46 particles with the logarithmic repulsion −ln r in a periodic 2D cell

46 identical classical particles lie in a periodic cell of area 46, which is a 60° rhombus. They and their images interact by v(r) = −ln r, in a uniform neutralizing background. Enclose e₀, the least value of the energy per particle e.

Bounds, including those on the frustration, are rounded outwards (lower ones down, upper ones up). Gaps come from the printed bounds.

The edges are 7.288, 7.288, and the wave exp(2πik·x) with indices (n₁ n₂) has k² = q/39.837, where q = n₁² + n₂² − n₁n₂. Take Ewald's split v = s + w with s = ½E₁(πr²), and let a hat denote the Fourier transform. Then e = b + ½ Σ s(r) + ½ Σ m ŵ(k). The first sum is over a particle's partners and images, averaged over particles, and the second over k ≠ 0, with m = |Σ exp(2πik·x)|²/2116. The constant is b = [−ŝ(0) − w(0)]/2 = −0.680486. Both sums are nonnegative, so e₀ ≥ −0.6805.

A Bravais lattice fits if its reciprocal basis has integer indices with determinant ±46. The best found are:
basis | q | first three r (partners) | ½ Σ s | ½ Σ m ŵ | e, at most
(5 −2) (3 8) | 39, 49 | 0.989 (2), 1.109 (2), 1.143 (2) | 0.0098333 | 0.0122432 | −0.65840
(7 3) (1 7) | 37, 43 | 0.964 (2), 1.039 (2), 1.381 (2) | 0.01150 | 0.01454 | −0.65444
(1 6) (8 2) | 31, 52 | 0.882 (2), 1.143 (2), 1.354 (2) | 0.01536 | 0.02008 | −0.6450
(4 −2) (5 9) | 28, 61 | 0.838 (2), 1.237 (2), 1.297 (2) | 0.0195 | 0.0262 | −0.6347
None of 304 numerical descents beats the first.

Following Delsarte and Yudin, move a function g(x) = Σ g_k cos(2πk·x)/46 from the first sum to the second. Both stay nonnegative if g lies below s summed over images and g_k ≥ −ŵ(k), and the bound rises by [g₀ − g(0)]/2. Linear programs find g, and Taylor bounds on boxes prove the inequality. Gaps are relative to the 0.0221 between b and the upper bound. Unused waves have g_k = 0, so their ½ Σ m ŵ is dropped, which is listed for the best trial on the same scale. The relaxed (dual) optimum can give an unused wave an impossible m ≤ −0.002, and the first with k² < 5.5 is named.
q up to | waves | lower bound | gap | dropped | violated | seconds
13 | 54 | −0.6780 | 89% | 55% | m(4 4) = −0.36 | 0.1
25 | 90 | −0.6737 | 69% | 55% | m(6 3) = −0.16 | 0.1
43 | 162 | −0.6711 | 57% | 21% | m(8 7) = −0.13 | 0.2
84 | 312 | −0.66060 | 10% | under 0.1% | m(10 9) = −0.087 | 0.1
133 | 498 | −0.66031 | 8.6% | under 0.1% | m(14 10) = −0.023 | 0.5
199 | 732 | −0.66030 | 8.6% | under 0.1% | m(16 11) = −0.070 | 0.7
So −0.66030 ≤ e₀ ≤ −0.65840.

Some waves of the best certificate, with m averaged over those related by symmetry (uncertified; 0 means zero within the solvers' tolerance):
indices | number | q | k | ŵ | ŵ + g_k | m, relaxed | m, trial
(1 1) | 6 | 1 | 0.158 | 5.86 | 5.86 | 0 | 0
(2 1) | 6 | 3 | 0.274 | 1.67 | 1.66 | 0 | 0
(2 2) | 6 | 4 | 0.317 | 1.16 | 1.15 | 0 | 0
(5 4) | 12 | 21 | 0.726 | 0.0576 | 0.0410 | 0 | 0
(5 5) | 6 | 25 | 0.792 | 0.0353 | 0.0206 | 0 | 0
(6 3) | 6 | 27 | 0.823 | 0.0279 | 0.0139 | 0 | 0
(6 4) | 12 | 28 | 0.838 | 0.0249 | 0.0115 | 0 | 0
(6 5) | 12 | 31 | 0.882 | 0.0177 | 0.00636 | 0 | 0
(6 6) | 6 | 36 | 0.951 | 0.0103 | 0.0018 | 0 | 0
(7 4) | 12 | 37 | 0.964 | 0.00926 | 0.0010 | 0 | 0
(7 5) | 12 | 39 | 0.989 | 0.00750 | 0.00046 | 0 | 0.17
(7 6) | 12 | 43 | 1.039 | 0.00497 | 0 | 0.20 | 0
(8 4) | 6 | 48 | 1.098 | 0.00300 | 0 | 0.27 | 0
(7 7) | 6 | 49 | 1.109 | 0.00271 | 0 | 0.30 | 0
(8 5) | 12 | 49 | 1.109 | 0.00271 | 0 | 0.015 | 0.17
(8 6) | 12 | 52 | 1.143 | 0.00202 | 0.00019 | 0 | 0.17
(8 7) | 12 | 57 | 1.196 | 0.00124 | 0.00042 | 0 | 0
(9 5) | 12 | 61 | 1.237 | 0.000846 | 0.00099 | 0 | 0
(9 6) | 12 | 63 | 1.258 | 0.000700 | 0.0010 | 0 | 0
(8 8) | 6 | 64 | 1.267 | 0.000637 | 0.00071 | 0 | 0
Over all waves, and from unrounded values, the trial's ½ Σ (ŵ + g_k) m is 36% of the gap, with 25% from (7 5), and its pairs' s − g is the rest.

The infinite triangular crystal has e = −0.660559. This cell provably frustrates it, by between 0.00025 and 0.0022 per particle.